Consistent marginals for the spin-(½, 1) XXZ two-leg ladder

Each cell n ∈ ℤ has spins aₙ and bₙ of lengths ½ and 1 (ħ = 1), and

H = Σₙ [−(aˣₙaˣₙ₊₁ + aʸₙaʸₙ₊₁) − (bˣₙbˣₙ₊₁ + bʸₙbʸₙ₊₁) − 0.5 (aᶻₙaᶻₙ₊₁ + bᶻₙbᶻₙ₊₁) + 2 (aˣₙbˣₙ + aʸₙbʸₙ) + aᶻₙbᶻₙ].

Bound the ground-state energy per cell, e, by requiring a cluster's density matrix to look translation invariant.

Gaps and percentages come from the printed, rounded numbers, unless stated otherwise.

On the consecutive sites b₁, a₂, b₂, a₃, b₃ (written b₁…b₃), sharing each term equally among its copies gives

K = −(aˣ₂aˣ₃ + aʸ₂aʸ₃) − (1/2) (bˣ₁bˣ₂ + bʸ₁bʸ₂ + bˣ₂bˣ₃ + bʸ₂bʸ₃ + aᶻ₂aᶻ₃) − (1/4) (bᶻ₁bᶻ₂ + bᶻ₂bᶻ₃) + aˣ₂bˣ₂ + aʸ₂bʸ₂ + aˣ₃bˣ₃ + aʸ₃bʸ₃ + (1/2) (aᶻ₂bᶻ₂ + aᶻ₃bᶻ₃),

whose translates add up to H. The lowest sectors of K begin at −2.7451 for total Sᶻ = 0 (26 states), −2.654 for ±1 (22) and −2.323 for ±2 (13). So e ≥ −2.7451 (bounds are verified and rounded outwards). Averaged over translations, the true state has the same reduced density matrix (marginal) on b₁a₂b₂ and b₂a₃b₃, and minimizing ⟨K⟩ under that condition raises the bound to −2.6968. To see what matters, each row below requires one more operator to have the same mean on all its copies in the cluster. Each was picked for its gain and simplicity, from up to 13 tried at that step.

operator | copies' means in the previous optimal density matrix | e ≥ | part of the full gain so far | lost if only this row is dropped (from unrounded values)
(bᶻₙ)² | 0.35, 0.49, 0.51 | −2.7202 | 52% | 1%
bˣₙbˣₙ₊₁ + bʸₙbʸₙ₊₁ | 1.18, 0.97 | −2.7084 | 76% | 3%
aˣₙbˣₙ + aʸₙbʸₙ | −0.655, −0.672 | −2.7048 | 83% | 4%
bˣₙaˣₙ₊₁ + bʸₙaʸₙ₊₁ | −0.463, −0.478 | −2.7039 | 85% | 1%
bᶻₙaᶻₙ₊₁ | −0.035, −0.023 | −2.7017 | 90% | 1%
(bᶻₙ)²aˣₙ₊₁bˣₙ₊₁ + (bᶻₙ)²aʸₙ₊₁bʸₙ₊₁ | −0.312, −0.316 | −2.7010 | 91% | 2%
bˣₙaˣₙ₊₁(bᶻₙ₊₁)² + bʸₙaʸₙ₊₁(bᶻₙ₊₁)² | −0.170, −0.174 | −2.7006 | 92% | 0.8%

The multipliers of these conditions add terms that cancel between translates. Rounded, they give the certificate

K′ = −(aˣ₂aˣ₃ + aʸ₂aʸ₃) − 0.35 (bˣ₁bˣ₂ + bʸ₁bʸ₂) − 0.65 (bˣ₂bˣ₃ + bʸ₂bʸ₃) − 0.5 aᶻ₂aᶻ₃ − 0.25 bᶻ₁bᶻ₂ − 0.25 bᶻ₂bᶻ₃ + 1.55 (aˣ₂bˣ₂ + aʸ₂bʸ₂) + 0.45 (aˣ₃bˣ₃ + aʸ₃bʸ₃) + 0.5 aᶻ₂bᶻ₂ + 0.5 aᶻ₃bᶻ₃ + 0.15 (bᶻ₁)² − 0.2 (bᶻ₂)² + 0.05 (bᶻ₃)² + 0.3 (bˣ₁aˣ₂ + bʸ₁aʸ₂) − 0.3 (bˣ₂aˣ₃ + bʸ₂aʸ₃) − 0.2 bᶻ₁aᶻ₂ + 0.2 bᶻ₂aᶻ₃ + 0.55 [(bᶻ₁)²aˣ₂bˣ₂ + (bᶻ₁)²aʸ₂bʸ₂] − 0.55 [(bᶻ₂)²aˣ₃bˣ₃ + (bᶻ₂)²aʸ₃bʸ₃] + 0.15 [bˣ₁aˣ₂(bᶻ₂)² + bʸ₁aʸ₂(bᶻ₂)²] − 0.15 [bˣ₂aˣ₃(bᶻ₃)² + bʸ₂aʸ₃(bᶻ₃)²].

The lowest sectors of K′ begin at −2.70122 for total Sᶻ = 0, −2.699 for ±1 and −2.395 for ±2. So e ≥ −2.7013. The last row's −2.7006 uses the multipliers before rounding, and the full −2.6968 uses all the conditions, in separate certificates.

Matrix-product states of bond dimension χ give e ≤ −2.583 (χ = 2), −2.608 (χ = 4) and −2.613 (χ = 8 to 32). The best product state found has −2.250, so the correlation energy is about 0.363. The table's three lower bounds impose no condition, equal means for the terms of H, and equal marginals. The gap from the third to −2.613 is given relative to the correlation energy.

best cluster tried of each length | states | no condition | terms of H | marginals | gap | time
a₁…b₂ | 36 | −2.824 | −2.824 | −2.824 | 58% | 0.3 s
b₁…b₃ | 108 | −2.7451 | −2.732 | −2.6968 | 23% | 0.1 s
a₁…b₃ | 216 | −2.6962 | −2.682 | −2.680 | 18% | 0.2 s
b₁…b₄ | 648 | −2.688 | −2.669 | −2.666 | 15% | 1 s

Hence −2.666 ≤ e ≤ −2.613. The lower bound comes from the marginals on b₁…b₄, by a separate certificate that is not printed. On b₁…b₄, operators outside H close 5% of the gap left at −2.669.

uncertified mean (a selection) | optimum on 5 spins | on 7 | trial state
aˣₙaˣₙ₊₁ + aʸₙaʸₙ₊₁ | 0.216 | 0.208 | 0.202
bˣₙbˣₙ₊₁ + bʸₙbʸₙ₊₁ | 1.036 | 0.998 | 0.946
aᶻₙaᶻₙ₊₁ | −0.006 | −0.004 | −0.003
bᶻₙbᶻₙ₊₁ | −0.119 | −0.096 | −0.064
aˣₙbˣₙ + aʸₙbʸₙ | −0.662 | −0.661 | −0.657
aᶻₙbᶻₙ | −0.183 | −0.187 | −0.185
(bᶻₙ)² | 0.486 | 0.497 | 0.506
bˣₙaˣₙ₊₁ + bʸₙaʸₙ₊₁ | −0.473 | −0.455 | −0.438

The optimum has entropy 1.11 bits on b₁…b₃ but 1.74 on b₁a₂b₂, a drop that no translation-invariant state can have. On b₁…b₄ the drop is 0.78 bits.

With coefficient g on O = aᶻₙbᶻₙ, equal marginals within a₁…b₃ and freshly optimized trial states with χ ≤ 16 give:

g | e ≥ | e ≤ | product state | gap | ⟨O⟩ at the optimum | in the trial state
0.25 | −2.553 | −2.487 | −2.250 | 28% | −0.153 | −0.150
0.5 | −2.593 | −2.526 | −2.250 | 24% | −0.164 | −0.162
1 | −2.680 | −2.613 | −2.250 | 18% | −0.184 | −0.185
1.5 | −2.776 | −2.711 | −2.250 | 14% | −0.202 | −0.207
2 | −2.882 | −2.820 | −2.250 | 11% | −0.220 | −0.227